Is the CCSD density matrix that of any state? Nitrosamine (H₂NNO) with N1–N2 at 1.9 Å, (8e, 8o)

The model geometry is planar Cs, with these bond lengths in Å: N1–N2 1.32; N2–O 1.20; N1–H1 1.02; N1–H2 1.01. Angles: O–N2–N1 115°, H1–N1–N2 120°, H2–N1–N2 118°. Dihedral: H1–N1–N2–O 0°. From there N1–N2 is set to 1.9 Å, the pieces moving rigidly. H is the Coulomb Hamiltonian of 8 electrons in the 8 natural orbitals of a ¹A′ CASSCF/cc-pVDZ solution, with 8 inner orbitals (7 a′, 1 a″) kept full. This finite model is defined by its integrals in double precision, and its lower bounds say nothing about the continuum.

Orbitals (Cs labels; main atomic weights):
1 (a′): σ(N–H); N1 2s 59%, H2 1s 18%
2 (a′): σ(N–H); N1 2p 59%, H1 1s 21%
3 (a″): π(N2–O); O 2p 59%, N2 2p 40%
4 (a′): σ(N1–N2); N1 2p 44%, N2 2p 41%
5 (a′): σ*(N1–N2); N2 2p 46%, N1 2p 34%
6 (a″): π*(N2–O); N2 2p 57%, O 2p 40%
7 (a′): σ*(N–H); N1 2p 37%, H1 1s 36%
8 (a′): σ*(N–H); H2 1s 36%, N1 2s 22%, H1 1s 22%

The determinant Φ with occupations |22220000⟩ lies at −184.7314 hartree. E is H's lowest singlet eigenvalue, in millihartree (mEh) from there, and −E will be called the correlation energy. Which positivity conditions do the CCSD moments break, and does that take the CCSD energy below E?

Energy bounds are rounded outwards (lower ones down, upper ones up), and the Hartree–Fock, MP2, CCSD and CCSD(T) energies towards E. The bounds' gaps, and the percentages that follow, come from the printed numbers.

⟨H⟩ is linear in the one- and two-electron density matrices (the moments), so its minimum under conditions that every state obeys is a lower bound, here certified in interval arithmetic. The minimizing moments are called the optimum. With annihilators a, occupations n = a†a and their total N, ⟨B†B⟩ ≥ 0 for any linear combination B of monomials aa (D), a†a† (Q) or a†a (G). For aaa (T1) or a†aa (T2), the three-electron terms cancel in ⟨B†B + BB†⟩ ≥ 0. The moments are spin-invariant, and obey the sum rules ⟨X(N − 8)⟩ = ⟨XS_z⟩ = 0 for X = 1 or a†a.

Full CI (924 ¹A′ functions) gives a state Ψ with the leading weights |22220000⟩ 0.862, |22202000⟩ 0.060, |22020200⟩ 0.051, |11220011⟩ 0.0048, |20220020⟩ 0.0038, |22002200⟩ 0.0035. Ψ proves E ≤ −152.756 and is numerically exact, so a lower bound's gap to that is its own slack. MP2, CCSD (iterated from the CISD amplitudes) and CCSD(T) are floating-point values for the same H, on the restricted Hartree–Fock solution that Φ relaxes to. Its HOMO–LUMO gap is 0.59 hartree. In mEh from Φ, it lies at −0.768, MP2 at −101.978, CCSD at −151.827 and CCSD(T) at −152.445.

The CCSD moments are symmetrized matrix elements between its left (Λ) and right states. They obey the sum rules and give its energy, but since the two states differ, squares need not be positive. Like the optima, they are uncertified. In this selection, n with no arrow counts both spins, and S is an orbital's spin.
rounded mean of | Ψ | CCSD | DQG+T1+T2 | DQG
n₁ | 1.986 | 1.986 | 1.985 | 1.980
n₂ | 1.977 | 1.977 | 1.976 | 1.972
n₃ | 1.888 | 1.887 | 1.887 | 1.884
n₄ | 1.863 | 1.865 | 1.862 | 1.858
n₅ | 0.137 | 0.135 | 0.137 | 0.142
n₆ | 0.113 | 0.113 | 0.113 | 0.118
n₇ | 0.020 | 0.020 | 0.021 | 0.025
n₈ | 0.018 | 0.017 | 0.018 | 0.022
a†₅↑a†₅↓a₄↓a₄↑ | −0.245 | −0.243 | −0.245 | −0.249
a†₆↑a†₆↓a₃↓a₃↑ | −0.228 | −0.228 | −0.228 | −0.230
a†₇↑a†₇↓a₂↓a₂↑ | −0.066 | −0.066 | −0.066 | −0.070
S₂·S₇ | −0.004 | −0.004 | −0.004 | −0.004
S₁·S₂ | −0.004 | −0.004 | −0.004 | −0.003

An eigenvalue is the least value of a condition's mean square over B with coefficients of norm 1. For the CCSD moments:
condition | eigenvalue | its operator B
D | −0.00019 | 0.64 a₅↓a₅↑ − 0.63 a₆↓a₆↑ − 0.21 a₇↓a₇↑ − 0.18 a₈↓a₅↑ + 0.18 a₈↑a₅↓ + …
Q | −0.00019 | 0.64 a†₃↑a†₃↓ − 0.64 a†₄↑a†₄↓ + 0.22 a†₁↑a†₄↓ − 0.22 a†₁↓a†₄↑ − 0.17 a†₅↑a†₅↓ + …
G | −0.00051 | 0.47 a†₃↑a₆↑ + 0.47 a†₃↓a₆↓ − 0.38 a†₄↑a₅↑ − 0.38 a†₄↓a₅↓ − 0.26 a†₂↑a₇↑ + …
T1 | above −10⁻⁵ | –
T2 | −0.00072 | 0.51 n₅↑a₄↑ + 0.48 n₅↓a₄↑ − 0.39 n₄↓a₄↑ − 0.35 a†₄↓a₅↓a₅↑ + 0.15 n₇↑a₄↑ + …

CCSD violates D, for example on orbitals 3 [π(N2–O)] and 6 [π*(N2–O)]. Take B₁ = a₃↓a₃↑ and B₂ = a₆↓a₆↑.
rounded mean of | Ψ | CCSD
B₁†B₁ = n₃↑n₃↓ | 0.942733 | 0.942553
B₂†B₂ = n₆↑n₆↓ | 0.055248 | 0.055336
B₁†B₂ = a†₃↑a†₃↓a₆↓a₆↑ | −0.228036 | −0.228448
In the last column the cross term's size exceeds the Cauchy–Schwarz limit √(0.942553×0.055336) = 0.228379. For B = 6B₁ + 25B₂, ⟨B†B⟩ = 36×0.942553 + 625×0.055336 − 300×0.228448 = −0.017492, against 0.057588 in Ψ.

CCSD violates Q, for example on orbitals 3 [π(N2–O)] and 6 [π*(N2–O)]. Take B₁ = a†₆↑a†₆↓ and B₂ = a†₃↑a†₃↓.
rounded mean of | Ψ | CCSD
B₁†B₁ = (1−n₆↑)(1−n₆↓) = 1 − n₆↑ − n₆↓ + n₆↑n₆↓ | 0.942716 | 0.942542
B₂†B₂ = (1−n₃↑)(1−n₃↓) = 1 − n₃↑ − n₃↓ + n₃↑n₃↓ | 0.055231 | 0.055324
B₁†B₂ = a₆↓a₆↑a†₃↑a†₃↓ = a†₃↑a†₃↓a₆↓a₆↑ | −0.228036 | −0.228448
In the last column the cross term's size exceeds the Cauchy–Schwarz limit √(0.942542×0.055324) = 0.228353. For B = 5B₁ + 21B₂, ⟨B†B⟩ = 25×0.942542 + 441×0.055324 − 210×0.228448 = −0.012646, against 0.037211 in Ψ.

CCSD violates G, for example on orbitals 3 [π(N2–O)], 4 [σ(N1–N2)], 5 [σ*(N1–N2)] and 6 [π*(N2–O)]. Take B₁ = a†₅↓a₃↓ and B₂ = a†₄↑a₆↑.
rounded mean of | Ψ | CCSD
B₁†B₁ = n₃↓(1−n₅↓) = n₃↓ − n₃↓n₅↓ | 0.879409 | 0.876804
B₂†B₂ = (1−n₄↑)n₆↑ = n₆↑ − n₄↑n₆↑ | 0.004175 | 0.000475
B₁†B₂ = a†₃↓a₅↓a†₄↑a₆↑ = a†₃↓a†₄↑a₆↑a₅↓ | −0.019474 | −0.020885
In the last column the cross term's size exceeds the Cauchy–Schwarz limit √(0.876804×0.000475) = 0.020408. For B = B₁ + 38B₂, ⟨B†B⟩ = 0.876804 + 1444×0.000475 − 76×0.020885 = −0.024556, against 5.428085 in Ψ.

The lower bounds L are:
conditions | L | gap over −E | seconds
DQ | −1200.611 | 686% | 0.3
DQG | −165.252 | 8.2% | 0.4
DQG+T1 | −155.952 | 2.1% | 0.9
DQG+T1+T2 | −153.096 | 0.22% | 6.8
Each comes with an identity ⟨H⟩ − L = a sum of squares, which holds for any moments that obey the sum rules. Split by condition, the certificates found give, in mEh:
certificate | moments | D | Q | G | T1 | T2 | rounding | ⟨H⟩ − L
DQ | Ψ | 567.109 | 480.746 | – | – | – | 0.000 | 1047.855
DQ | CCSD | 568.503 | 480.281 | – | – | – | 0.000 | 1048.784
DQG | Ψ | 1.632 | 2.215 | 8.648 | – | – | 0.001 | 12.496
DQG | CCSD | 1.498 | 2.228 | 9.699 | – | – | 0.000 | 13.425
DQG+T1 | Ψ | 0.098 | 0.145 | 1.403 | 1.550 | – | 0.000 | 3.196
DQG+T1 | CCSD | 0.106 | 0.049 | 2.318 | 1.652 | – | 0.000 | 4.125
DQG+T1+T2 | Ψ | 0.005 | 0.002 | 0.161 | 0.000 | 0.170 | 0.002 | 0.340
DQG+T1+T2 | CCSD | 0.018 | 0.003 | 0.495 | 0.000 | 0.752 | 0.001 | 1.269

CCSD is at least 0.929 mEh above E (about 0.61% of −E), although no state has its moments. CCSD(T) is at least 0.311 mEh above E (about 0.20% of −E). MP2 is at least 50.778 mEh above E (about 33% of −E).